Closed-form bounds for a 16-site piece of the square lattice in the Hubbard model

The sites, with one orbital each, lie on a square grid:

 1   2   3   4   5   6   7
     8   9  10  11  12  13  14
                        15  16

The 21 nearest-neighbour bonds are 1–2–…–7, 8–9–…–14, 15–16, 2–8, 3–9, 4–10, 5–11, 6–12, 7–13, 13–15 and 14–16. The Hamiltonian is H = −t Σ hᵢⱼ + U Σ nᵢ↑nᵢ↓, where hᵢⱼ = Σσ (c†ᵢσ cⱼσ + h.c.) hops along a bond. Here t = 1 and U = 4, so energies are in units of t.

We bracket E₀, the lowest energy of this finite lattice model with 16 electrons, from the bond graph and its spectrum. Working figures are rounded, while bounds come from interval arithmetic.

Bounds are rounded outwards (lower ones down, upper ones up), and working figures to the nearest. Gaps and percentages come from the printed bounds, and a percentage after “at least” is rounded down.

The graph is bipartite, with the nine sites 1, 3, 5, 7, 8, 10, 12, 14 and 15 on one sublattice and seven on the other, so by Lieb's theorem the ground state has spin 1. Its adjacency matrix A has two zero eigenvalues, and the others are ±x, where y = x² solves y⁷ − 21y⁶ + 160y⁵ − 547y⁴ + 856y³ − 584y² + 157y − 10 = 0. So x = 2.8549, 2.4616, 1.9304, 1.3437, 0.8176, 0.7067 and 0.3003. Dropping the repulsion gives E₀ ≥ −2Σx ≥ −20.831.

Langer and Mattis's bound splits H − 16 by spin, into two copies of Tσ + Σsᵢ(nᵢσ − ½), where Tσ is one spin's hopping and sᵢ = 2nᵢ,−σ − 1 = ±1 is conserved. With s the diagonal matrix of those signs, each is at least −½tr√(A² + 1 − (As + sA)). Changing sign on one sublattice reverses only the last term, so by concavity it can be dropped:
E₀ ≥ 16 − tr√(A² + 1) ≈ 16 − 2(3.0250 + 2.6570 + 2.1740 + 1.6750 + 1.2917 + 1.2245 + 1.0441) − 2×1 = −12.1826, and the certified bound is E₀ ≥ −12.183.

Counting closed walks avoids the eigenvalues. From tr A² = 42, Jensen's inequality gives E₀ ≥ 16 − 16√(21/8 + 1) ≥ −14.464. The graph has 21 bonds, 38 two-bond paths, 67 three-bond paths, 13 three-armed stars, six 4-cycles, 21 tailed 4-cycles and four 6-cycles, so tr A⁴ = 2×21 + 4×38 + 8×6 = 242 and tr A⁶ = 2×21 + 12×38 + 6×67 + 12×13 + 48×6 + 12×21 + 12×4 = 1644. The Gauss rule with these moments of y = x² has nodes at the roots of 527y² − 4035y + 2621, 0.71664 and 6.93990, with weights 11.09362 and 4.90638. It can only overestimate √(y + 1), whose fourth derivative is negative, so E₀ ≥ −12.361, which recovers 92% of the 2.281 that Jensen lost.

For upper bounds, let the two spins fill the negative levels of −A with opposite staggered potentials ±Δ. At Δ = 1.5, with ω = √(x² + Δ²), each eigenvalue ±x contributes −x²/ω to the hopping energy and Δ/ω to the total staggered moment.

x | eigenvalues | ω | x²/ω | Δ/ω
2.8549 | 2 | 3.2250 | 2.5273 | 0.4651
2.4616 | 2 | 2.8826 | 2.1021 | 0.5204
1.9304 | 2 | 2.4447 | 1.5243 | 0.6136
1.3437 | 2 | 2.0138 | 0.8966 | 0.7449
0.8176 | 2 | 1.7084 | 0.3913 | 0.8780
0.7067 | 2 | 1.6581 | 0.3012 | 0.9046
0.3003 | 2 | 1.5298 | 0.0589 | 0.9805
0.0000 | 2 | 1.5000 | 0.0000 | 1.0000

The hopping energy is −15.6034, and the moment per site is m = 0.76339. Each site's double occupancy is (1 − mᵢ²)/4, and uneven moments only lower the total, so this spin-density wave's repulsion is at most 16(1 − m²) ≈ 6.6758, and E₀ ≤ −8.927. A self-consistent unrestricted determinant reaches −8.967, with |n↑ − n↓| = 0.88 (1), 0.82 (14, 15), 0.81 (7, 8), 0.80 (16), 0.75 (3, 12), 0.74 (4, 5, 6, 9, 10, 11), 0.70 (2) and 0.67 (13) on the sites in brackets.

A product of singlets puts the two-electron ground state on 2–8, 4–5, 6–7, 9–10, 11–12, 13–15 and 14–16 (2 − √8 = −0.8284 each), and leaves one electron on each of sites 1 and 3. The other 14 bonds average to zero, so E₀ ≤ −5.798.

With the unrestricted determinant, −12.183 ≤ E₀ ≤ −8.967, a gap of 36% of that state's binding energy from separate sites. A matrix-product state of bond dimension 200 reaches −10.171, so at least 37% of that gap is on the upper side. The ground state is also a trial state at any other U′, with energy E₀ + (U′ − 4)D, where D = Σ⟨nᵢ↑nᵢ↓⟩. Langer and Mattis's bound is −17.798 at U′ = 1 and −7.093 at U′ = 10, so (−7.093 + 10.171)/6 ≤ D ≤ (−10.171 + 17.798)/3. The mean double occupancy D/16 therefore lies between 0.032 and 0.159.